The anatomy of a DQG certificate for triplet BiCl at 3 Å, (12e, 8o)

The bond is stretched from 2.47 to 3 Å. H is the Coulomb Hamiltonian of 12 electrons in the 8 natural orbitals of a ³A₂ CASSCF/def2-SVP (core potential on Bi) solution, with 14 inner orbitals (7 a₁, 1 a₂, 3 b₁, 3 b₂) kept full. This finite model is defined by its integrals in double precision, and its lower bounds say nothing about the continuum.

Orbitals (C2v labels; main atomic weights):
1 (a₁): Cl 3sσ
2 (a₁): Bi 6sσ
3 (b₁), 4 (b₂): Cl 3pπ
5 (a₁): σ; Cl 3p 70%, Bi 6p 28%
6 (b₁), 7 (b₂): Bi 6pπ
8 (a₁): σ*; Bi 6p 68%, Cl 3p 27%

The determinant Φ with occupations |22222110⟩ and unpaired spins up lies at −672.9203 hartree. E is H's lowest triplet eigenvalue, in millihartree (mEh) from there, and −E will be called the correlation energy. Which spin and symmetry blocks of the D, Q and G conditions carry the lower bound, and which squares hold its slack?

Energy bounds are rounded outwards (lower ones down, upper ones up). The gaps and percentages that follow come from the printed numbers, except the channels' shares in Φ and Ψ, which are rounded to add up to 100%.

⟨H⟩ is linear in the one- and two-electron density matrices (the moments), so its minimum under conditions that every state obeys is a lower bound, here certified in interval arithmetic. The minimizing moments are called the optimum. With annihilators a, occupations n = a†a and their total N, ⟨B†B⟩ ≥ 0 for any linear combination B of monomials aa (D), a†a† (Q) or a†a (G). For aaa (T1) or a†aa (T2), the three-electron terms cancel in ⟨B†B + BB†⟩ ≥ 0. T2′ is ⟨B†B + CC†⟩ ≥ 0, where C is of type a†aa and B adds single annihilators to it. The moments are averaged over the triplet (Φ's and Ψ's below, too), and obey the sum rules ⟨S²⟩ = 2 and ⟨X(N − 12)⟩ = 0 for X = 1 or a†a. So the 12 electrons form 20 singlet and 46 triplet pairs, and the 4 holes 2 and 4. The singlet operators are P(p,q) = (a_p↑a_q↓ + a_q↑a_p↓)/√2, P(p,p) = a_p↑a_p↓ and C(p,q) = (a†_p↑a_q↑ + a†_p↓a_q↓)/√2, and the triplets are represented by R(p,q) = a_p↑a_q↑ and M(p,q) = a†_p↑a_q↓. Each condition thus splits into a singlet and a triplet channel, which are matrices with a row for each operator.

Full CI (96 ³A₂ functions) gives a state Ψ with the leading weights |22222110⟩ 0.932, |22220112⟩ 0.040, |22221111⟩ 0.017, |22121211⟩ 0.0031, |22211121⟩ 0.0031, |20222112⟩ 0.0015 and occupations 2.000, 1.997, 1.996, 1.996, 1.892, 1.004, 1.004, 0.112. Ψ proves E ≤ −30.3840 and is numerically exact, so a lower bound's gap to that is its own slack. DQG gives E ≥ −33.29 in 0.2 s, a gap of 2.906 mEh, or 9.6% of the correlation energy.

The multipliers found write H − L = Σ w B†B, with L the bound and w ≥ 0 in mEh, up to the sum rules and the spin average. So in Φ the squares add up to −L = 33.29 mEh. These are the largest, with the leading terms of each normalized B (all such details are uncertified).
block | terms of B that annihilate Φ | its other terms | w | ⟨B†B⟩ in Φ | product
G singlet A₁ | 0.58 C(5,8) − 0.33 C(2,5) + 0.29 C(1,2) + … | −0.35 C(6,6) − 0.35 C(7,7) − 0.21 C(2,2) + 0.16 C(3,3) + 0.16 C(4,4) + … | 558 | 0.021 | 11.7
G triplet A₁ | 0.58 M(2,8) − 0.50 M(5,8) + 0.35 M(2,5) + … | 0.10 M(8,5) − 0.05 M(6,6) − 0.05 M(7,7) − 0.03 M(8,2) + … | 389 | 0.014 | 5.45
Q singlet A₁ | 0.62 P†(1,1) + 0.44 P†(1,8) + 0.38 P†(3,3) + … | 0.07 P†(8,8) | 577 | 0.0045 | 2.60
Q singlet A₁ | 0.87 P†(2,2) − 0.24 P†(1,2) + 0.20 P†(2,5) + … | 0.07 P†(8,8) | 476 | 0.0048 | 2.28
That is 66% of the sum.

In Ψ they add up to the gap, and the bound would be exact if every B annihilated Ψ. These are the largest there.
block | terms of B that annihilate Φ | its other terms | w | ⟨B†B⟩ in Ψ | product
G singlet A₁ | 0.58 C(5,8) − 0.33 C(2,5) + 0.29 C(1,2) + … | −0.35 C(6,6) − 0.35 C(7,7) − 0.21 C(2,2) + 0.16 C(3,3) + 0.16 C(4,4) + … | 558 | 0.00053 | 0.296
G triplet A₁ | 0.58 M(2,8) − 0.50 M(5,8) + 0.35 M(2,5) + … | 0.10 M(8,5) − 0.05 M(6,6) − 0.05 M(7,7) − 0.03 M(8,2) + … | 389 | 0.00073 | 0.284
Q triplet A₁ | 0.57 R†(2,8) + 0.50 R†(5,8) + 0.35 R†(1,5) + … | none above 0.01 | 243 | 0.0011 | 0.267
G singlet B₁ | 0.74 C(3,5) + 0.53 C(6,8) + 0.40 C(3,8) + … | −0.13 C(6,5) + … | 125 | 0.0019 | 0.238
That is 37% of the sum.

Each channel's share of those two sums, over all its squares before rounding, and the bound without it:
channel | rows | in Φ | in Ψ | E ≥ without it | factor on the gap
D singlet | 36 | 1% | 4% | −34.38 | ×1.38
D triplet | 28 | < 1% | < 1% | −33.29 | ×1.00
Q singlet | 36 | 29% | 17% | −72.6 | ×14.5
Q triplet | 28 | 2% | 18% | −36.68 | ×2.17
G singlet | 64 | 45% | 40% | −73.9 | ×15.0
G triplet | 64 | 23% | 21% | −35.50 | ×1.76

Without the G singlet, the optimum violates G, for example on orbitals 6 [Bi 6pπ] and 8 [σ*]. For B = a†₆↑a₈↑, B†B = (1−n₆↑)n₈↑ = n₈↑ − n₆↑n₈↑ has the mean 0.028 in Ψ, but −0.068 in that optimum.

Without the Q singlet, the optimum violates Q, for example on orbitals 2 [Bi 6sσ] and 6 [Bi 6pπ]. Take B₁ = a†₂↑a†₂↓ and B₂ = a†₆↑a†₆↓.
rounded mean of | Ψ | optimum
B₁†B₁ = (1−n₂↑)(1−n₂↓) = 1 − n₂↑ − n₂↓ + n₂↑n₂↓ | 0.002 | 0.018
B₂†B₂ = (1−n₆↑)(1−n₆↓) = 1 − n₆↑ − n₆↓ + n₆↑n₆↓ | 0.000 | −0.025
B₁†B₂ = a₂↓a₂↑a†₆↑a†₆↓ = a†₆↑a†₆↓a₂↓a₂↑ | 0.000 | −0.084
The last column's −0.025 for B₂ is already impossible, and the cross term makes it worse. For B = B₁ + B₂, ⟨B†B⟩ = 0.018 − 0.025 − 2×0.084 = −0.175, against 0.002 in Ψ.

Without the Q triplet, the optimum violates Q, for example on orbitals 5 [σ] and 8 [σ*]. For B = a†₅↑a†₈↑, B†B = (1−n₅↑)(1−n₈↑) = 1 − n₅↑ − n₈↑ + n₅↑n₈↑ has the mean 0.006 in Ψ, but −0.009 in that optimum.

Without the G triplet, the optimum violates G, for example on orbital 2 [Bi 6sσ]. For B = a†₂↑a₂↓, B†B = (1−n₂↑)n₂↓ = n₂↓ − n₂↑n₂↓ has the rounded mean 0.000 in Ψ, but −0.003 in that optimum.

Without the D singlet, the optimum violates D, for example on orbitals 6 [Bi 6pπ] and 8 [σ*]. Take B₁ = a₈↓a₈↑ and B₂ = a₆↓a₆↑.
rounded mean of | Ψ | optimum
B₁†B₁ = n₈↑n₈↓ | 0.044 | 0.059
B₂†B₂ = n₆↑n₆↓ | 0.004 | 0.003
B₁†B₂ = a†₈↑a†₈↓a₆↓a₆↑ | 0.000 | −0.050
In the last column the cross term's size exceeds the Cauchy–Schwarz limit √(0.059×0.003) = 0.013. For B = B₁ + B₂, ⟨B†B⟩ = 0.059 + 0.003 − 2×0.050 = −0.038, against 0.048 in Ψ.

Dropping a single symmetry block of G gives these lower bounds, and factors on the gap.
symmetry | rows | singlet | triplet
A₁ | 24 | −67.2 (×12.7) | −35.48 (×1.75)
A₂ | 8 | −33.47 (×1.06) | −33.29 (×1.00)
B₁ | 16 | −34.12 (×1.29) | −33.29 (×1.00)
B₂ | 16 | −34.12 (×1.29) | −33.29 (×1.00)

Adding three-index channels to DQG, one at a time:
added | rows | E ≥ | gap closed | seconds
T1 doublet | 168 | −31.873 | 49% | 0.4
T1 quartet | 56 | −33.29 | 0% | 0.3
T2′ doublet | 520 | −30.4367 | 98% | 2.2
T2′ quartet | 224 | −31.958 | 46% | 0.5
all four | 968 | −30.4342 | 98% | 2.9